Young-diagram inequalities for an SU(3) strip with five sites, one triangle and one pendant site per cell

For each n ∈ ℤ, the sites aₙ, bₙ, cₙ, dₙ and fₙ have three states (colours), P swaps two sites, and

H = Σₙ [P(aₙ, bₙ) − 2 P(aₙ, cₙ) + P(bₙ, cₙ) + P(bₙ, fₙ) + P(fₙ, bₙ₊₁) + P(cₙ, dₙ)].

Bound the ground-state energy per cell, e, in exact rationals.

Bounds and percentage ranges are rounded outwards (lower ends down, upper ends up). The gap and percentages come from the printed bounds.

Averaged over n, let x = ⟨P(aₙ, bₙ)⟩, y = ⟨P(aₙ, cₙ)⟩, z = ⟨P(bₙ, cₙ)⟩, u = ⟨P(bₙ, fₙ) + P(fₙ, bₙ₊₁)⟩/2 and v = ⟨P(cₙ, dₙ)⟩, so that e = x − 2y + z + 2u + v. A block here is two groups of sites, with one coupling inside each and one between them. The sum P(A) of all swaps in a group equals Σ(column − row) over the boxes of its Young diagram, which has at most three rows and is written by row lengths. The swaps across are P(A; B) = P(A ∪ B) − P(A) − P(B), and α⊗β → γ gives the diagrams of A, B and A ∪ B. A block's lowest level, averaged over its images under the lattice's symmetries, is a linear inequality on the means, and a linear program combines these.

Single bonds give x ≥ −1, y ≤ 1, z ≥ −1, u ≥ −1 and v ≥ −1, so e ≥ −1 − 2 − 1 − 2 − 1 = −7.

Blocks of three sites:
- 2P(a₁, c₁; b₁) − P(a₁, c₁) is least for [11]⊗[1] → [111], at 2(−3 + 1) − (−1) = −3, tied with [2]⊗[1] → [21], so 2x − y + 2z ≥ −3 (the last optimum had −5).
Then e = (1/2)(2x − y + 2z) − (3/2)y + 2u + v ≥ −3/2 − 3/2 − 2 − 1 = −6. An optimal point is x = 0, y = 1, z = −1, u = −1, v = −1.

Blocks of four sites:
- P(f₁, a₂, f₂; b₂) is least for [21]⊗[1] → [211], at −2 − 0 = −2, so x + 2u ≥ −2.
- P(f₁, c₂, f₂; b₂) is least for [21]⊗[1] → [211], at −2 − 0 = −2, so z + 2u ≥ −2 (was −3).
Then e = (1/4)(2x − y + 2z) + (1/2)(x + 2u) − (7/4)y + (1/2)(z + 2u) + v ≥ −3/4 − 1 − 7/4 − 1 − 1 = −11/2 = −5.5. An optimal point is x = −1/2, y = 1, z = −1/2, u = −3/4, v = −1.

Blocks of five sites:
- P(f₁, a₂, c₂, f₂; b₂) is least for [22]⊗[1] → [221], at −2 − 0 = −2, tied with [31]⊗[1] → [311], so x + z + 2u ≥ −2 (was −5/2).
Then e = (x + z + 2u) − 2y + v ≥ −2 − 2 − 1 = −5. An optimal point is x = −1, y = 1, z = 0, u = −1/2, v = −1. Such blocks of six gain nothing in x, y, z, u and v alone.

All two-group blocks of up to six among seven consecutive sites (ordered a₁, b₁, c₁, d₁, f₁, a₂, …), with 23 unknowns, stay at −5.

From above, take products of antisymmetrized blocks. A swap is −1 inside one, and between blocks its mean is the chance of equal colours. Periods of 1 and 2 cells were searched.
- Single sites, repeated every cell: give colour 1 to a₁, c₁, f₁ and colour 2 to b₁, d₁. Then x = 0, y = 1, z = 0, u = 0 and v = 0, so e ≤ −2.
- Pairs, repeated every two cells: antisymmetrize f₁b₂ in colours {1, 2} and f₂b₃ in colours {2, 3}; give colour 1 to a₁, c₁, d₂, colour 2 to d₁ and colour 3 to a₂, c₂. Then x = 0, y = 1, z = 0, u = (−2×1 + 2×1/4)/4 = −3/8 and v = 0, so e ≤ −11/4 = −2.75.
- Up to three sites, repeated every cell: antisymmetrize c₁d₁ in colours {1, 2} and f₁a₂b₂ in a singlet. Then x = −1, y = 1/3, z = 1/3, u = (−1 + 1/3)/2 = −1/3 and v = −1, so e ≤ −3.

Numerically, weighted clusters of 9 sites certify e ≥ −4.624 (0.7 s for the best cluster tried), and a matrix-product state of bond dimension 32 certifies e ≤ −4.518 (2 s). The gap between the rational bounds −5 and −3 is 2.00, about 36% of the best upper bound's depth below the infinite-temperature energy of 1. By the numerical bounds, the rational lower bound's own error is 18 to 25% of that gap.

The matrix-product state has x = −0.585, y = 0.959, z = −0.321, u = −0.488 and v = −0.719 (uncertified). Its excess over −5 is the sum of each inequality's slack times its multiplier:

inequality | slack | multiplier | product
x + z + 2u ≥ −2 | 0.118 | 1 | 0.118
y ≤ 1 | 0.041 | 2 | 0.082
v ≥ −1 | 0.281 | 1 | 0.281

These products, from the rounded means, add up to 0.481.